Electrons at fillings 2/11, 3/10 and 4/9 of the n = 2 Landau level, in a square quantum well

Spin-polarized electrons on the infinite plane are confined to the n = 2 Landau level, with ν particles per flux quantum. Lengths are in magnetic lengths ℓ, and energies in e²/ℓ. The heights z and z′ are averaged over the lowest subband of a well of width 2, with density ∝ sin²(πz/2). The pair potential is v(r) = ⟨1/√(r² + (z − z′)²)⟩, with transform v̂(k) = (2π/k)⟨exp(−k|z − z′|)⟩. The level's form factor is F = 1 − x + (1/8)x², with x = k². We bound ε, the least interaction energy per particle less the uniform mean field, in this projected model.

Bounds are rounded outwards: lower ones and their terms down, and upper ones (the trial states' energies) up. Gaps and percentages come from the printed numbers.

The guiding centres Rⱼ have a structure factor s = ⟨|Σⱼ exp(ik·Rⱼ)|²⟩/N ≥ 0, averaged over angles and without the mean density's peak. Write x = k² and [f] = ∫s f exp(−x/2) dx. A particle has on average aₘ = 2ν − 2(−1)ᵐ + [Lₘ] ≥ 0 partners of relative angular momentum m, with Laguerre's Lₘ(x). The statistics make aₘ = 0 for even m. With U = (1 − x + (1/8)x²)² v̂/(4π), ε = ε₀ + [U]/2, where ε₀ = −½∫U exp(−x/2) dx = −0.29002, rounded down. Since s ≥ 0, any W ≤ U has [W] ≤ [U]. A certificate is a W whose moment the constraints bound from below. Interval arithmetic proves each inequality for all x > 0.

Those are the pair constraints. For three-fermion operators O, ⟨O†O + OO†⟩ ≥ 0 gives matrix conditions on the same unknowns. T2 is for a pair with odd m and a hole with angular momentum j about it, up to some m + j. Its diagonal is aₘ/4 + [ψ] ≥ 1, where ψ = 2(i!/(i + l)!) xˡ Lᵢ⁽ˡ⁾(x)² exp(−x/2), i = min(m, j) and l = |m − j|. T1 is for three particles, up to some total angular momentum, and starts with 3a₁ + a₃ ≥ 16 − 16/(3ν).

ν = 2/11.
W = 0.041L₀ + 0.0193L₂ + 0.0138L₃ + 0.0282L₄ + 0.0087L₅ = 0.111 − 0.2363x + 0.3169x²/2 − 0.2136x³/6 + 0.0717x⁴/24 − 0.0087x⁵/120 ≤ U

x | 0.5 | 1.2 | 2 | 5.2 | 7 | 13.3
U | 0.1522 | 0.0001 | 0.0534 | 0.0698 | 0.0013 | 4.568
W | 0.0282 | 0.0001 | 0.0329 | 0.0698 | −0.0354 | 4.550

So [W] = 0.132 − 0.222ν + 0.0138a₃ + 0.0087a₅, and ε ≥ −0.29002 + 0.04581 = −0.24421.

ν = 3/10. Use T2 for m = 3 and j = 2, with ψ = (2/3)x(3 − 3x + (1/2)x²)² exp(−x/2). The optimum with pair constraints alone violates it, with a₃/4 + [ψ] = 0.788.
W = 0.0407L₀ + 0.0144L₂ + 0.0179L₃ + 0.0294L₄ + 0.0069L₅ + 0.0196ψ = 0.1093 − 0.2346x + 0.3135x²/2 − 0.2045x³/6 + 0.0639x⁴/24 − 0.0069x⁵/120 + 0.0196ψ ≤ U

x | 0.5 | 1.2 | 2 | 4 | 7 | 10 | 15
U | 0.1522 | 0.0001 | 0.0534 | 0.1275 | 0.0013 | 0.7428 | 8.521
W | 0.0405 | 0.0001 | 0.0448 | 0.1274 | 0.0002 | 0.6957 | 8.492

So [W] = 0.139 − 0.2186ν + 0.013a₃ + 0.0069a₅ + 0.0196(a₃/4 + [ψ] − 1), and ε ≥ −0.29002 + 0.03671 = −0.25331.

ν = 4/9. Use T2 for m = 1 and j = 1, with ψ = 2(1 − x)² exp(−x/2). The optimum with pair constraints alone violates it, with a₁/4 + [ψ] = 0.768.
W = 0.0187L₀ + 0.0098L₁ + 0.0099L₂ + 0.0196L₄ + 0.0043L₅ + 0.0392ψ = 0.0623 − 0.1295x + 0.1705x²/2 − 0.1214x³/6 + 0.0411x⁴/24 − 0.0043x⁵/120 + 0.0392ψ ≤ U

x | 0.5 | 1.2 | 2 | 4 | 5.8 | 10 | 15
U | 0.1522 | 0.0001 | 0.0534 | 0.1275 | 0.0337 | 0.7428 | 8.521
W | 0.0317 | −0.0001 | 0.0375 | 0.1106 | 0.0334 | 0.6434 | 8.506

So [W] = 0.1074 − 0.1246ν + 0.0043a₅ + 0.0392(a₁/4 + [ψ] − 1), and ε ≥ −0.29002 + 0.02601 = −0.26401.

Upper bounds come from Hartree–Fock states. Uniform occupation gives νε₀, and each density wave adds its direct energy less its exchange.

State | ν = 2/11 | ν = 3/10 | ν = 4/9
uniform occupation | −0.0527 | −0.0870 | −0.1288
stripes | −0.1951 (period 6.3) | −0.2198 (period 6.2) | −0.2392 (period 6.2)
triangular Wigner crystal | −0.2184 | −0.2152 | −0.2255
triangular crystal of 2-particle bubbles | −0.2009 | −0.2326 | −0.2365
triangular crystal of 3-particle bubbles | −0.1504 | −0.2197 | −0.2420
triangular crystal of 4-particle bubbles | – | −0.1913 | −0.2366

Optimized lower bounds follow, first from the pair constraints up to a given m, and last with one group of them left out.

Constraints | ν = 2/11 | ν = 3/10 | ν = 4/9 | Time
s ≥ 0 alone | −0.2901 | −0.2901 | −0.2901 | –
m ≤ 1 | −0.2901 | −0.2901 | −0.2901 | 0.2 s
m ≤ 3 | −0.2901 | −0.2901 | −0.2901 | 0.2 s
m ≤ 5 | −0.2441 | −0.2565 | −0.2675 | 0.08 s
m ≤ 7 | −0.2372 | −0.2535 | −0.2675 | 0.1 s
m ≤ 11 | −0.2367 | −0.2533 | −0.2673 | 0.1 s
m ≤ 15 | −0.2365 | −0.2531 | −0.2672 | 0.2 s
m ≤ 19 | −0.2364 | −0.2531 | −0.2672 | 0.1 s
pairs and T1 to 15 | −0.2364 | −0.2531 | −0.2606 | 0.3 s
pairs and T2 to 4 | −0.2364 | −0.2528 | −0.2629 | 0.2 s
pairs and T2 to 10 | −0.2362 | −0.2505 | −0.2599 | 0.4 s
pairs and T1 to 15 and T2 to 16 | −0.2353 | −0.2492 | −0.2576 | 1.6 s
m ≤ 19 without the statistics' zeros | −0.2365 | −0.2534 | −0.2674 | –
m ≤ 19 without aₘ ≥ 0 | −0.2575 | −0.2622 | −0.2680 | –

With gaps relative to the best trial state's gain over uniform occupation:
At ν = 2/11, −0.2353 ≤ ε ≤ −0.2184 (10%); T1 and T2 close 6.1% of the gap that pairs leave.
At ν = 3/10, −0.2492 ≤ ε ≤ −0.2326 (11%); T1 and T2 close 19% of the gap that pairs leave.
At ν = 4/9, −0.2576 ≤ ε ≤ −0.2420 (14%); T1 and T2 close 38% of the gap that pairs leave.

The first amplitudes at the relaxations' optima are uncertified, and 0 means under 0.0005.

m | 1 | 3 | 5 | 7
pseudopotential Vₘ | 0.348 | 0.301 | 0.249 | 0.202
ν = 2/11: aₘ with pair constraints | 0 | 0 | 0 | 0
with T1 and T2 | 0.02 | 0 | 0 | 0.45
in the best trial state | 0.01 | 0.09 | 0.46 | 1.09
ν = 3/10: aₘ with pair constraints | 1.03 | 0 | 0 | 0.52
with T1 and T2 | 1.06 | 0 | 0.03 | 2.29
in the best trial state | 1.02 | 0.20 | 0.74 | 1.33
ν = 4/9: aₘ with pair constraints | 1.95 | 0.30 | 0 | 5.10
with T1 and T2 | 1.65 | 0.86 | 0.82 | 2.61
in the best trial state | 1.59 | 1.14 | 1.34 | 1.82